A wire network of five cells at flux 1/4 per square

· 1 2 ·
3 3 2 2
4 4 5 5
4 4 · ·

Equal digits mark the unit squares of one cell, and thin wires follow the cells' outlines. With f = 1/4 flux quanta per square, bound the lowest eigenvalue λ of (−i d/ds − a)², where a is the vector potential along a wire and junctions are Kirchhoff. In a superconductor, λ sets the Little–Parks shift of Tc.

Bounds are rounded outwards (lower ones down, upper ones up). Percentages come from the printed bounds.

From the picture's lower left corner, the junctions are at A(2, 4), B(1, 3), C(2, 3), D(0, 2), E(2, 2), F(4, 2), G(2, 1). A ring of length P whose flux is δ from an integer costs at least (2πδ/P)². Share out each wire's kinetic energy among rings:

cells enclosed | wires | P | flux | level | share | share×level ≥
1 | AB AC BC | 4 | 1/4 | π²/64 | 1/3 | 0.0514
2 | AC AF CE EF | 8 | 3/4 | π²/256 | 1/6 | 0.0064
2, 5 | AC AF CE EG FG | 10 | 5/4 | π²/400 | 1/6 | 0.0041
3, 4 | BC BD CE DG EG | 10 | 3/2 | π²/100 | 1/3 | 0.0328
4, 5 | DE DG EF FG | 12 | 3/2 | π²/144 | 1/2 | 0.0342
1, 2, 3 | AB AF BD DE EF | 12 | 3/2 | π²/144 | 1/3 | 0.0228
1, 2, 5 | AB AF BC CE EG FG | 12 | 3/2 | π²/144 | 1/3 | 0.0228

No wire's shares may exceed 1 in all, and each wire collects share×level from every ring through it. The phase θ is for later.

wire | cells beside it | ℓ | θ = 2πf∫x dy | share used | cost per probability
AB | 1 | 2 | −π/2 | 1 | 0.0514 + 0.0228 + 0.0228 = 0.0970
AC | 1, 2 | 1 | −π | 2/3 | 0.0514 + 0.0064 + 0.0041 = 0.0619
AF | 2 | 4 | −7π/2 | 1 | 0.0064 + 0.0041 + 0.0228 + 0.0228 = 0.0561
BC | 1, 3 | 1 | 0 | 1 | 0.0514 + 0.0328 + 0.0228 = 0.1070
BD | 3 | 2 | 0 | 2/3 | 0.0328 + 0.0228 = 0.0556
CE | 2, 3 | 1 | −π | 1 | 0.0064 + 0.0041 + 0.0328 + 0.0228 = 0.0661
DE | 3, 4 | 2 | 0 | 5/6 | 0.0342 + 0.0228 = 0.0570
DG | 4 | 5 | π | 5/6 | 0.0328 + 0.0342 = 0.0670
EF | 2, 5 | 2 | 0 | 1 | 0.0064 + 0.0342 + 0.0228 = 0.0634
EG | 4, 5 | 1 | −π | 5/6 | 0.0041 + 0.0328 + 0.0228 = 0.0597
FG | 5 | 3 | −2π | 1 | 0.0041 + 0.0342 + 0.0228 = 0.0611

The cheapest wire bounds the whole, so λ ≥ 0.0556, set by BD. From above, London's trial state has constant modulus. If its phase winds (0, 1, 1, 1, 0) times around the cells, its loop currents 2πj obey Kirchhoff's equations, with lengths as resistances and winding − flux as the source:

4j₁ − j₂ − j₃ = −1/4
−j₁ + 8j₂ − j₃ − 2j₅ = 1 − 3/4
−j₁ − j₂ + 6j₃ − 2j₄ = 1 − 1/2
−2j₃ + 8j₄ − j₅ = 1 − 1
−2j₂ − j₄ + 6j₅ = −1/2

Thus j ≈ (−0.0369, 0.0183, 0.0841, 0.0116, −0.0753), and Σj×(right side) ≈ 0.09350. Times 4π², over the total length 24, this gives λ ≤ 0.1539. The windings (0, 1, 0, 1, 1) give the next-lowest value, 0.1995.

Solving on each wire gives an exact count. The levels below k² number Σ⌊kℓ/π⌋ plus the negative pivots of the Hermitian matrix with diagonal Σ cot kℓ and off-diagonals −Σexp(iθ)/sin kℓ.

Here every kℓ is below π, so only the pivots count.

k | pivots, A to G | count
0.3435 | 4.21, 4.64, 4.13, 1.47, 5.35, 0.988, 0.00097 | 0
0.3436 | 4.21, 4.64, 4.13, 1.47, 5.35, 0.986, −0.0027 | 1

The count gives 0.117992 ≤ λ ≤ 0.118061. The rings reach 47% of that upper bound, and London's exceeds it by 30%.

The three methods at this and other fields:

flux f | rings' bound, best shares | λ | London's bound | windings
1/20 | 0.0236 | 0.0365 to 0.0366 | 0.0375 | (0, 0, 0, 0, 0)
1/10 | 0.0461 | 0.109 to 0.110 | 0.122 | (0, 0, 0, 1, 0)
1/5 | 0.0353 | 0.103 to 0.104 | 0.122 | (0, 1, 0, 1, 0)
1/4 | 0.0584 | 0.117992 to 0.118061 | 0.154 | (0, 1, 1, 1, 0)
3/10 | 0.0300 | 0.104 to 0.105 | 0.124 | (0, 1, 1, 1, 1)
2/5 | 0.0428 | 0.104 to 0.105 | 0.137 | (0, 1, 1, 2, 1)
1/2 | 0.0272 | 0.0532 to 0.0533 | 0.137 | (0, 2, 1, 2, 1)